H₂⁺ at a bond length of 4 in a spheroidal cavity, lowest πu state: a lower bound from the local energy, built term by term

An electron moves around two fixed nuclei on the z axis: A, of charge 1, at z = −2, and B, of charge 1, at z = 2. Its distances are a from A and b from B. A hard wall confines it to a + b ≤ 12. E is the lowest level with angular momentum 1 about the z axis. In atomic units, without the constant Coulomb energy between A and B,
  H = −∇²/2 + V, with V = −1/a − 1/b.
A large variational calculation gives E ≈ −0.305172 (computed). The task is to prove a lower bound without a basis set.

The configurations are |a − b| ≤ 4 ≤ a + b ≤ 12. Let c = (a² + b² − 16)/(2ab), the cosine of the angle between the directions to A and B. The lowest state is unique and has no nodes beyond those that its symmetry forces, so it is χ times a function of a and b that is symmetric in a and b, where χ = x + iy. As ∇²χ = 0, ∇²(χf) = χΔf, where Δf = ∇²f + 2∇χ·∇f/χ. Then
  |∇a|² = 1, |∇b|² = 1, ∇a·∇b = c, Δa = 4/a, Δb = 4/b.

The local energy of φ = χ exp(−S) is
  W = Hφ/φ = V + ΔS/2 − |∇S|²/2.
For any state ψ of this form, integration by parts gives ⟨ψ|H − W|ψ⟩ = ∫|∇ψ − ψ∇φ/φ|²/2 ≥ 0, so E ≥ inf W (Barta's inequality). Here S must be finite inside the region. It may have cusps, but no kink across a surface, which would add a delta function to W. W is concave in the coefficients of S, so optimizing them is a convex problem with one constraint for each configuration, and only a few constraints are active. Adding a multiple of f to S changes W at the rate Δf/2 − ∇S·∇f. It can raise the best bound by at most its coefficient times the sum of these rates, weighted by the active constraints' Lagrange multipliers. Limits are for ε → 0⁺. Where W diverges, the constraint is that its leading coefficient is not negative, and the rates are those of that coefficient. The rates use the printed coefficients. Multipliers and optimized values are only computed. The multipliers add up to 1, apart from those where W diverges, and negligible ones are left out. “Proved” means that W ≥ the bound, with its denominators cleared, was verified rigorously for all configurations by Bernstein subdivision. Proved bounds are rounded down, and the gaps and their percentages come from the bounds and E as printed.

Start with S = α(a + b) + β ln(12 − a − b), for which
  W = (2α − 1)/a + (2α − 1)/b − 2β/(a(12 − a − b)) − 2β/(b(12 − a − b)) − β/(12 − a − b)² − βc/(12 − a − b)² − (α − β/(12 − a − b))² − c(α − β/(12 − a − b))².
With β = −0.2 and α = 0.48, E ≥ −0.503 is proved, which leaves a gap of 0.20 to the computed E.
At the optimum, the active constraints are:
  (1) a = 6.6, b = 2.6 (on the axis, on the side of B): multiplier 1
  (2) a = 4 + ε, b = ε (at B): εW → 2α − β/4 − 1, multiplier 0.55
Constraint (1) lies on a = 4 + b, where
  W = (2α − 1)/b − β/(16 − b²) + (2α − 1)/(4 + b) − β/(b(4 − b)) − β/(2(4 − b)²) − (2α − β/(4 − b))²/2.

Each new term comes from a scan of simple ones, with constants sized from the variational wave function. Every candidate in turn is added, with all the coefficients roughly optimized, and one is picked by how much of the gap it closes, with a penalty for a long Δf. The other candidates shown are sampled afterwards, favouring those that gain, but leaving out any that beat it or nearly tie. Pairs of the candidates shown are tried too, though some may be skipped. A pair is kept only if it looks clearly better than those tried that include the term picked and have no tiny coefficient. The search also tries dropping a term that it added earlier, or changing any constant in it. These tries are reported only when they are adopted.

Round 1. About 35 candidates are tried for a term γf, including these:
  f = ln(10 + ab), Δf = 4a/(b(10 + ab)) + 4b/(a(10 + ab)) + 2c/(10 + ab) − a²/(10 + ab)² − b²/(10 + ab)² − 2abc/(10 + ab)².
  f = a² + b², Δf = 20.
  f = a/(10 + a) + b/(10 + b), Δf = 4/(a(10 + a)) − 6/(10 + a)² + 2a/(10 + a)³ + 4/(b(10 + b)) − 6/(10 + b)² + 2b/(10 + b)³.
  f = a/(3 + a) + b/(3 + b), Δf = 4/(a(3 + a)) − 6/(3 + a)² + 2a/(3 + a)³ + 4/(b(3 + b)) − 6/(3 + b)² + 2b/(3 + b)³.
  f = ab, Δf = 4a/b + 4b/a + 2c.
  f = 1/(a + b), Δf = −4/(a(a + b)²) − 4/(b(a + b)²) + 4(1 + c)/(a + b)³.
  f = ln(a² + b²), Δf = 4(16 + 3a² + 3b²)/(a² + b²)².
With all the coefficients optimized again:
  f | rates at (1), (2) | weighted sum | best γ | bound
  ln(10 + ab) | −0.18, 0.8 | 0.26 | 0.81 | −0.356
  a² + b² | −10, 0 | −10 | −0.034 | −0.348
  a/(10 + a) + b/(10 + b) | −0.057, 0.2 | 0.053 | 8.2 | −0.352
  a/(3 + a) + b/(3 + b) | −0.078, 0.67 | 0.29 | 2.9 | −0.370
  ab | −3.3, 8 | 1.1 | 0.033 | −0.479
  1/(a + b) | 0.019, −0.13 | −0.053 | −0.79 | −0.484
  ln(a² + b²) | −0.27, 0 | −0.27 | −0.34 | −0.413
Keep a² + b², so that S = α(a + b) + β ln(12 − a − b) + γ(a² + b²).
With γ = −0.034, β = −1 and α = 0.5, E ≥ −0.351 is proved, which leaves a gap of 0.046.
At the optimum, the active constraints are:
  (1) a = 5.03, b = 1.83 (on the side of B): multiplier 1
  (2) a = 8 − ε, b = 4 − ε (at the wall, on the axis, on the side of B): ε²W → −β²/2 − β/2, multiplier 0.13

Round 2. About 30 candidates are tried for a term δf, including these:
  f = (a − b)⁶, Δf = 24(a − b)⁵/a − 24(a − b)⁵/b + 60(1 − c)(a − b)⁴.
  f = (a − b)⁴, Δf = 16(a − b)³/a − 16(a − b)³/b + 24(1 − c)(a − b)².
  f = 1/(a + b).
  f = a/(3 + a) + b/(3 + b).
  f = ab.
Two more from the sample are left out, because their weighted sums of rates are unreliable.
With all the coefficients optimized again:
  f | rates at (1), (2) | weighted sum | best δ | bound
  (a − b)⁶ | −280, 0 | −280 | −0.000021 | −0.345
  (a − b)⁴ | −44, 0 | −44 | −0.00055 | −0.333
  1/(a + b) | 0.012, 0 | 0.012 | 2.3 | −0.327
  a/(3 + a) + b/(3 + b) | −0.012, 0 | −0.012 | −0.60 | −0.344
  ab | 1.5, 0 | 1.5 | 0.028 | −0.309
Keep ab, so that S = α(a + b) + β ln(12 − a − b) + γ(a² + b²) + δab.
With δ = 0.029, γ = −0.018, β = −0.9 and α = 0.2897, E ≥ −0.3093 is proved, which leaves a gap of 0.0041.
At the optimum, the active constraints are:
  (1) a = 4.02, b = 2.07 (on the side of B): multiplier 0.82
  (2) a = 6.04, b = 4.13 (on the side of B): multiplier 0.18

Round 3. About 25 candidates are tried for a term ηf, including these:
  f = (a − b)⁶.
  f = ln(30 + ab), Δf = −3(160 − 50a² − 50b² − a³b − ab³)/(ab(30 + ab)²).
  f = ln(1 + a) + ln(1 + b), Δf = 4/(a(1 + a)) − 1/(1 + a)² + 4/(b(1 + b)) − 1/(1 + b)².
  f = 1/(a + b).
  f = ab/(a + b), Δf = −4(8ab − a⁴ − a³b − ab³ − b⁴)/(ab(a + b)³).
  f = ab/(5 + a + b), Δf = 4a/(b(5 + a + b)) + 4b/(a(5 + a + b)) + 2c/(5 + a + b) − 2a(3 + c)/(5 + a + b)² − 2b(3 + c)/(5 + a + b)² + 4ab(1 + c)/(5 + a + b)³.
  f = ab/(5 + ab), Δf = −5(80 − 25a² − 16ab − 25b² − a³b − ab³)/(ab(5 + ab)³).
With all the coefficients optimized again:
  f | rates at (1), (2) | weighted sum | best η | bound
  (a − b)⁶ | 250, 80 | 220 | 0.0000014 | −0.3089
  ln(30 + ab) | 0.0397, −0.166 | 0.0027 | 0.37 | −0.3087
  ln(1 + a) + ln(1 + b) | 0.055, −0.33 | −0.014 | −0.037 | −0.3087
  1/(a + b) | 0.00050, 0.021 | 0.0042 | 0.46 | −0.3075
  ab/(a + b) | 0.099, −0.47 | −0.0034 | no gain (meaning under about 1% of what is left to gain)
  ab/(5 + a + b) | 0.0921, −0.403 | 0.0030 | 0.052 | −0.3091
  ab/(5 + ab) | −0.00068, −0.063 | −0.012 | −0.033 | −0.3088
Keep 1/(a + b), so that S = α(a + b) + β ln(12 − a − b) + γ(a² + b²) + δab + η/(a + b).
With η = 0.45, δ = 0.025, γ = −0.02, β = −0.94 and α = 0.3205, E ≥ −0.3077 is proved, which leaves a gap of 0.0025.
At the optimum, the active constraints are:
  (1) a = 4.22, b = 2.27 (on the side of B): multiplier 0.81
  (2) a = 6.1, b = 4.2 (on the side of B): multiplier 0.14
  (3) a = 3, b = 1 (between A and B, on the side of B): multiplier 0.05
Constraint (3) lies on a = 2 + 0.5ℓ, b = 2 − 0.5ℓ for some ℓ, where
  W = 10γ − δ + (16α − 2β − η − 8)/(4(4 + ℓ)) + 2δ(4 − ℓ)/(4 + ℓ) + (16α − 2β − η − 8)/(4(4 − ℓ)) + 2δ(4 + ℓ)/(4 − ℓ) − (γ(4 + ℓ) − γ(4 − ℓ) + 0.5δ(4 − ℓ) − 0.5δ(4 + ℓ))²/2.

Round 4. About 20 candidates are tried for a term ζf, including these:
  f = ln(5 + ab), Δf = 4a/(b(5 + ab)) + 4b/(a(5 + ab)) + 2c/(5 + ab) − a²/(5 + ab)² − b²/(5 + ab)² − 2abc/(5 + ab)².
  f = b/(1 + a) + a/(1 + b), Δf = 4/(b(1 + a)) − 4b/(a(1 + a)²) − 2c/(1 + a)² + 2b/(1 + a)³ + 4/(a(1 + b)) − 4a/(b(1 + b)²) − 2c/(1 + b)² + 2a/(1 + b)³.
  f = (a − b)⁶.
  f = ab/(5 + a + b).
  f = (a − b)²/(10 + (a − b)²), Δf = 20(160 − 98a² + 196ab − 98b² − a⁴ + 4a³b − 6a²b² + 4ab³ − b⁴)/(ab(10 + a² − 2ab + b²)³).
  f = (a − b)⁴.
One more from the sample is left out, because its weighted sum of rates is unreliable.
With all the coefficients optimized again:
  f | rates at (1), (2), (3) | weighted sum | best ζ | bound
  ln(5 + ab) | 0.0159, −0.355, 0.645 | −0.0046 | −0.017 | −0.30748
  b/(1 + a) + a/(1 + b) | 0.022, −0.023, 0.12 | 0.021 | 0.0030 | −0.30749
  (a − b)⁶ | 220, 77, 750 | 230 | 0.0000014 | −0.30723
  ab/(5 + a + b) | 0.0468, −0.445, 0.502 | 0.00071 | no gain
  (a − b)²/(10 + (a − b)²) | −0.074, −0.026, −0.25 | −0.076 | −0.0077 | −0.30707
  (a − b)⁴ | 19, 7.2, 62 | 19 | 0.000036 | −0.30683
Keep (a − b)⁴, so that S = α(a + b) + β ln(12 − a − b) + γ(a² + b²) + δab + η/(a + b) + ζ(a − b)⁴.
With ζ = 0.000036, η = 0.46, δ = 0.0247, γ = −0.0202, β = −0.952 and α = 0.3203, E ≥ −0.3069 is proved, which leaves a gap of 0.0017.
The search went further, but those steps are left out, as each gained little or was not proved.

In all, S = 0.3203(a + b) − 0.952 ln(12 − a − b) − 0.0202(a² + b²) + 0.0247ab + 0.46/(a + b) + 0.000036(a − b)⁴
gives E ≥ −0.3069. The gap is 0.87% of the first one. Optimized, all the terms give −0.30683, and leaving out one that was added earlier would give:
  without a² + b²: −0.333
  without ab: −0.327
  without 1/(a + b): −0.3085